Anticommutation bounds for the XY model in a field on a 9-site fragment of the kagome lattice

With Pauli matrices X, Y, Z on 9 sites, H is the sum of
4XᵢXⱼ − YᵢYⱼ on i–j = 1–2, 1–3, 2–3, 3–5, 3–6, 4–5, 4–9, 5–6, 5–9, 6–7, 7–8
−2Zᵢ on every site
Bound its lowest eigenvalue E₀.

Bounds, including those on the stars' eigenvalues, are rounded outwards (lower ones down, upper ones up). Percentages come from the printed bounds.

The 31 terms alone give E₀ ≥ −11×4 − 11×1 − 9×2 = −73. If strings P anticommute in pairs, (Σ cP)² = Σ c². Split H into such groups, and add up their minima:
  4X₁X₂ − Y₂Y₃ − 2Z₂ ≥ −√21
  −Y₁Y₂ + 4X₁X₃ − 2Z₁ ≥ −√21
  −Y₁Y₃ + 4X₂X₃ ≥ −√17
  4X₃X₅ − Y₅Y₉ ≥ −√17
  −Y₃Y₅ + 4X₃X₆ − 2Z₃ ≥ −√21
  −Y₃Y₆ + 4X₅X₆ − 2Z₆ ≥ −√21
  4X₄X₅ − Y₅Y₆ − 2Z₅ ≥ −√21
  −Y₄Y₅ + 4X₄X₉ − 2Z₄ ≥ −√21
  −Y₄Y₉ + 4X₅X₉ − 2Z₉ ≥ −√21
  4X₆X₇ − Y₇Y₈ − 2Z₇ ≥ −√21
  −Y₆Y₇ ≥ −1
  4X₇X₈ − 2Z₈ ≥ −√20
So E₀ ≥ −8×√21 − 2×√17 − 1 − √20 ≥ −50.379.

Halving some terms between two groups does better:
  4X₁X₂ − Y₂Y₃ − 2Z₂ ≥ −√21
  −Y₁Y₂ + 4X₁X₃ − 2Z₁ ≥ −√21
  −Y₁Y₃ + 2X₂X₃ − Z₃ ≥ −√6
  2X₂X₃ − Y₃Y₅ − Z₃ ≥ −√6
  4X₃X₅ − Y₅Y₉ − Z₅ ≥ −√18
  4X₃X₆ − Y₆Y₇ − Z₆ ≥ −√18
  −Y₃Y₆ + 4X₅X₆ − Z₆ ≥ −√18
  4X₄X₅ − Y₅Y₆ − Z₅ ≥ −√18
  −Y₄Y₅ + 4X₄X₉ − 2Z₄ ≥ −√21
  −Y₄Y₉ + 4X₅X₉ − 2Z₉ ≥ −√21
  4X₆X₇ − Y₇Y₈ − 2Z₇ ≥ −√21
  4X₇X₈ − 2Z₈ ≥ −√20
So E₀ ≥ −5×√21 − 2×√6 − 4×√18 − √20 ≥ −49.255.

Or split H into stars, each with the field on a site and half of each of its bonds. Their lowest eigenvalues are at least −4.583 for {1,2,4,7,9}, −8.328 for {3,5}, −6.425 for {6} and −3.202 for {8}, so E₀ ≥ −49.198.

From above, take a stabilizer state with Z₂ = Z₉ = Y₁Y₃ = +1 and X₁X₃ = X₄X₅ = X₅X₆ = X₆X₇ = X₇X₈ = −1. The other 23 terms average 0, as each anticommutes with one of these (X₁X₂ with Z₂, Y₁Y₂ with Z₂, X₂X₃ with Z₂, Y₂Y₃ with Z₂, X₃X₅ with Y₁Y₃, Y₃Y₅ with X₁X₃, X₃X₆ with Y₁Y₃, Y₃Y₆ with X₁X₃, …). So E₀ ≤ −5×4 − 2×2 − 1 = −25.

Diagonalization certifies −34.04159 ≤ E₀ ≤ −34.04158. Relative to that upper bound, the groups are 45% off, the stars 45% and the stabilizer state 27%. A moment bound minimizes ⟨H⟩ requiring only ⟨O†O⟩ ≥ 0, for O in the span of 1 and:
  the 27 single Paulis (47 moments after symmetry): E₀ ≥ −38.622, 13% off
  the 31 terms, knowing only which anticommute (Lovász): E₀ ≥ −48.945, 44% off
  the terms, with their true products (147 moments): E₀ ≥ −34.974, 2.7% off
  + all strings on a site or bond (404 moments, 0.2 s): E₀ ≥ −34.082, 0.12% off
  + products of touching terms (627 moments, 0.8 s): E₀ ≥ −34.0429, 0.0039% off
  + products of any two terms (2452 moments, 34 s): E₀ ≥ −34.0416, <0.001% off

Uncertified means of each type of term:
term | Lovász | last relaxation | a ground state
XX | −0.899 | −0.393 | −0.393
YY | 0.242 | 0.446 | 0.446
Z | 0.373 | 0.659 | 0.659